Staging in an intercalation compound, with V₃, V₄, V₅, V₆, V₇, W and μ

Each gallery of an infinite layered host is empty or full, n = 0 or 1, and full galleries must be at least 3 apart. The energy is the sum over i of w = V₃nᵢ₋₃nᵢ + V₄nᵢ₋₄nᵢ + V₅nᵢ₋₅nᵢ + V₆nᵢ₋₆nᵢ + V₇nᵢ₋₇nᵢ + Wnᵢ₋₆nᵢ₋₃nᵢ − μnᵢ. Bound the least energy per gallery, E₀, over all sequences, for (V₃, V₄, V₅, V₆, V₇, W, μ) = (3, 3, −2, 1, −2, 2, 8), (2, 2, 2, 2, 2, 2, 5) and (3, 4, −1, −2, −1, 2, 2).

A sequence is a walk v → v′ on 19 states, the last seven symbols, and w(x) is the cost of appending x, with × if that is forbidden. For any function u, u(v′) − u(v) telescopes, so E₀ ≥ min [w + u(v′) − u(v)] over all steps. Any cycle's mean cost is an upper bound, and the best u reaches the minimum mean cycle.

For (3, 3, −2, 1, −2, 2, 8), no step is cheaper than appending 1 to 0010000, so E₀ ≥ −2 − 8 = −10. Howard's policy iteration chooses one step p from each state, at first the cheapest. It keeps the best cycle, reroutes the states that miss it, and solves u(v) = w − (cycle mean) + u(v′) along p. The next round takes the steps of least w + u(v′). The table gives each round's p, after rerouting, and its u.

v | w(0) | w(1) | p₁ | u₁ | p₂ | u₂ | p₃ | u₃
0000000 | 0 | −8 | 1 | −29/3 | 1 | −2 | 1 | −2
0000001 | 0 | × | 0 | −7/3 | 0 | 4 | 0 | 4
0000010 | 0 | × | 0 | −3 | 0 | 2 | 0 | 2
0000100 | 0 | −5 | 1 | −11/3 | 0 | 0 | 0 | 0
0001000 | 0 | −5 | 1 | −26/3 | 0 | −2 | 0 | −2
0001001 | 0 | × | 0 | 2/3 | 0 | 4 | 0 | 4
0010000 | 0 | −10 | 1 | −35/3 | 1 | −4 | 1 | −4
0010001 | 0 | × | 0 | −13/3 | 0 | 4 | 0 | 3
0010010 | 0 | × | 0 | 0 | 0 | 2 | 0 | 2
0100000 | 0 | −7 | 1 | −26/3 | 0 | −2 | 0 | −2
0100001 | 0 | × | 0 | −7/3 | 0 | 4 | 0 | 4
0100010 | 0 | × | 0 | −5 | 0 | 2 | 0 | 1
0100100 | 0 | −2 | 1 | −2/3 | 0 | 0 | 0 | 0
1000000 | 0 | −10 | 1 | −35/3 | 1 | −4 | 1 | −4
1000001 | 0 | × | 0 | −7/3 | 0 | 4 | 0 | 4
1000010 | 0 | × | 0 | −3 | 0 | 2 | 0 | 2
1000100 | 0 | −7 | 1 | −17/3 | 0 | 0 | 1 | −1
1001000 | 0 | −7 | 1 | −32/3 | 0 | −2 | 0 | −2
1001001 | 0 | × | 0 | 2/3 | 0 | 4 | 0 | 4

Gaps are relative to the full range of the energy per gallery, from the minimum to the maximum mean cycle, 2.
Round 1: repeating (010) gives E₀ ≤ −2/3. The worst step, 0100100 → 1001000, gives E₀ ≥ −32/3 + 2/3 = −10, a gap of 467%.
Round 2: repeating (00100) gives E₀ ≤ −2. The worst step, 1000100 → 0001001, gives E₀ ≥ −7 + 4 = −3, a gap of 50%.
Round 3: repeating (00100) gives E₀ ≤ −2. Take u = u₃. Then no excess Δ = w + u(v′) − u(v) + 2 is negative:

v | u | Δ(0) | Δ(1)
0000000 | −2 | 2 | 0
0000001 | 4 | 0 | ×
0000010 | 2 | 0 | ×
0000100 | 0 | 0 | 1
0001000 | −2 | 0 | 2
0001001 | 4 | 0 | ×
0010000 | −4 | 4 | 0
0010001 | 3 | 0 | ×
0010010 | 2 | 0 | ×
0100000 | −2 | 0 | 1
0100001 | 4 | 0 | ×
0100010 | 1 | 0 | ×
0100100 | 0 | 0 | 4
1000000 | −4 | 4 | 0
1000001 | 4 | 0 | ×
1000010 | 2 | 0 | ×
1000100 | −1 | 1 | 0
1001000 | −2 | 0 | 0
1001001 | 4 | 0 | ×

Δ vanishes along 0100001 → 1000010 → 0000100 → 0001000 → 0010000 → 0100001, which repeats (00001), which is stage 5, so E₀ = (V₅ − μ)/5 = −2. The only other such cycle, (0001001), shares no state with it, so there is no residual entropy. Now vary μ alone. As E₀ is concave, certificates at the crossings and limits (not shown) prove the whole table.

a ground state | E₀ | range
(0) | 0 | μ ≤ −2
(00001) | (−2 − μ)/5 | −2 ≤ μ ≤ 8
(0001001) | (2 − 2μ)/7 | 8 ≤ μ ≤ 36
(001) | (6 − μ)/3 | μ ≥ 36

For (2, 2, 2, 2, 2, 2, 5), no step is cheaper than appending 1 to 0000000, so E₀ ≥ −5.

v | w(0) | w(1) | p₁ | u₁ | p₂ | u₂ | p₃ | u₃
0000000 | 0 | −5 | 1 | −48/7 | 1 | −11/4 | 1 | −11/4
0000001 | 0 | × | 0 | −15/7 | 0 | 3/2 | 0 | 3/2
0000010 | 0 | × | 0 | −17/7 | 0 | 3/4 | 0 | 3/4
0000100 | 0 | −3 | 1 | −19/7 | 1 | 0 | 1 | 0
0001000 | 0 | −3 | 1 | −20/7 | 0 | 0 | 0 | 0
0001001 | 0 | × | 0 | 0 | 0 | 9/4 | 0 | 9/4
0010000 | 0 | −3 | 1 | −34/7 | 1 | −3/4 | 1 | −3/4
0010001 | 0 | × | 0 | −1/7 | 0 | 9/4 | 0 | 9/4
0010010 | 0 | × | 0 | −2/7 | 0 | 3/2 | 0 | 3/2
0100000 | 0 | −3 | 1 | −34/7 | 1 | −3/4 | 0 | −5/4
0100001 | 0 | × | 0 | −15/7 | 0 | 3/2 | 0 | 3/2
0100010 | 0 | × | 0 | −3/7 | 0 | 3/2 | 0 | 3/2
0100100 | 0 | 1 | 0 | −4/7 | 0 | 3/4 | 0 | 3/4
1000000 | 0 | −3 | 1 | −34/7 | 0 | −2 | 0 | −2
1000001 | 0 | × | 0 | −15/7 | 0 | 3/2 | 0 | 3/2
1000010 | 0 | × | 0 | −17/7 | 0 | 3/4 | 0 | 3/4
1000100 | 0 | −1 | 1 | −5/7 | 0 | 3/4 | 0 | 3/4
1001000 | 0 | −1 | 1 | −6/7 | 0 | 0 | 0 | 0
1001001 | 0 | × | 0 | 0 | 0 | 9/4 | 0 | 9/4

Gaps are relative to the full range, 13/12.
Round 1: repeating (0001001) gives E₀ ≤ −2/7. The worst step, 1001000 → 0010000, gives E₀ ≥ −34/7 + 6/7 = −4, a gap of 343%.
Round 2: repeating (10000100) gives E₀ ≤ −3/4. The worst step, 0100000 → 1000000, gives E₀ ≥ −2 + 3/4 = −5/4, a gap of 46%.
Round 3: repeating (10000100) gives E₀ ≤ −3/4. Take u = u₃. Then no excess Δ = w + u(v′) − u(v) + 3/4 is negative:

v | u | Δ(0) | Δ(1)
0000000 | −11/4 | 3/4 | 0
0000001 | 3/2 | 0 | ×
0000010 | 3/4 | 0 | ×
0000100 | 0 | 3/4 | 0
0001000 | 0 | 0 | 0
0001001 | 9/4 | 0 | ×
0010000 | −3/4 | 1/4 | 0
0010001 | 9/4 | 0 | ×
0010010 | 3/2 | 0 | ×
0100000 | −5/4 | 0 | 1/2
0100001 | 3/2 | 0 | ×
0100010 | 3/2 | 0 | ×
0100100 | 3/4 | 0 | 13/4
1000000 | −2 | 0 | 5/4
1000001 | 3/2 | 0 | ×
1000010 | 3/4 | 0 | ×
1000100 | 3/4 | 0 | 5/4
1001000 | 0 | 0 | 2
1001001 | 9/4 | 0 | ×

Δ vanishes along 0010001 → 0100010 → 1000100 → 0001000 → 0010001, which repeats (0001), which is stage 4, so E₀ = (V₄ − μ)/4 = −3/4. The only other such cycle, (00001001), shares no state with it, so there is no residual entropy. Now vary μ alone.

a ground state | E₀ | range
(0) | 0 | μ ≤ 0
(00000001) | −μ/8 | 0 ≤ μ ≤ 16/5
(00000001001) | (2 − 2μ)/11 | 16/5 ≤ μ ≤ 14/3
(0001) | (2 − μ)/4 | 14/3 ≤ μ ≤ 18
(001) | (6 − μ)/3 | μ ≥ 18

For (3, 4, −1, −2, −1, 2, 2), no step is cheaper than appending 1 to 0100000, so E₀ ≥ −2 − 2 = −4.

v | w(0) | w(1) | p₁ | u₁ | p₂ | u₂
0000000 | 0 | −2 | 1 | −1/5 | 1 | −2/3
0000001 | 0 | × | 0 | 6/5 | 0 | 2/3
0000010 | 0 | × | 0 | 3/5 | 0 | 0
0000100 | 0 | 1 | 0 | 0 | 0 | −2/3
0001000 | 0 | 2 | 0 | −3/5 | 0 | −4/3
0001001 | 0 | × | 0 | 6/5 | 0 | 2/3
0010000 | 0 | −3 | 1 | −6/5 | 0 | −2
0010001 | 0 | × | 0 | 6/5 | 0 | 2/3
0010010 | 0 | × | 0 | 3/5 | 0 | 0
0100000 | 0 | −4 | 1 | −11/5 | 1 | −8/3
0100001 | 0 | × | 0 | 6/5 | 0 | 2/3
0100010 | 0 | × | 0 | 3/5 | 0 | 0
0100100 | 0 | 1 | 0 | 0 | 0 | −2/3
1000000 | 0 | −3 | 1 | −6/5 | 1 | −5/3
1000001 | 0 | × | 0 | 6/5 | 0 | 2/3
1000010 | 0 | × | 0 | 3/5 | 0 | 0
1000100 | 0 | 0 | 0 | 0 | 0 | −2/3
1001000 | 0 | 1 | 0 | −3/5 | 0 | −4/3
1001001 | 0 | × | 0 | 6/5 | 0 | 2/3

Gaps are relative to the full range, 7/6.
Round 1: repeating (00100) gives E₀ ≤ −3/5. The worst step, 0010000 → 0100000, gives E₀ ≥ −11/5 + 6/5 = −1, a gap of 34%.
Round 2: repeating (000010) gives E₀ ≤ −2/3. Take u = u₂. Then no excess Δ = w + u(v′) − u(v) + 2/3 is negative:

v | u | Δ(0) | Δ(1)
0000000 | −2/3 | 2/3 | 0
0000001 | 2/3 | 0 | ×
0000010 | 0 | 0 | ×
0000100 | −2/3 | 0 | 3
0001000 | −4/3 | 0 | 14/3
0001001 | 2/3 | 0 | ×
0010000 | −2 | 0 | 1/3
0010001 | 2/3 | 0 | ×
0010010 | 0 | 0 | ×
0100000 | −8/3 | 5/3 | 0
0100001 | 2/3 | 0 | ×
0100010 | 0 | 0 | ×
0100100 | −2/3 | 0 | 3
1000000 | −5/3 | 5/3 | 0
1000001 | 2/3 | 0 | ×
1000010 | 0 | 0 | ×
1000100 | −2/3 | 0 | 2
1001000 | −4/3 | 0 | 11/3
1001001 | 2/3 | 0 | ×

Δ vanishes along 1000001 → 0000010 → 0000100 → 0001000 → 0010000 → 0100000 → 1000001, which repeats (000001), which is stage 6, so E₀ = (V₆ − μ)/6 = −2/3. No other cycle ties. A cheapest fault, …(000001) 00001000001 (000001)…, pays 1/3 on 0010000 → 0100001. Now vary μ alone.

a ground state | E₀ | range
(0) | 0 | μ ≤ −2
(000001) | (−2 − μ)/6 | −2 ≤ μ ≤ 4
(00001) | (−1 − μ)/5 | 4 ≤ μ ≤ 9
(001) | (3 − μ)/3 | μ ≥ 9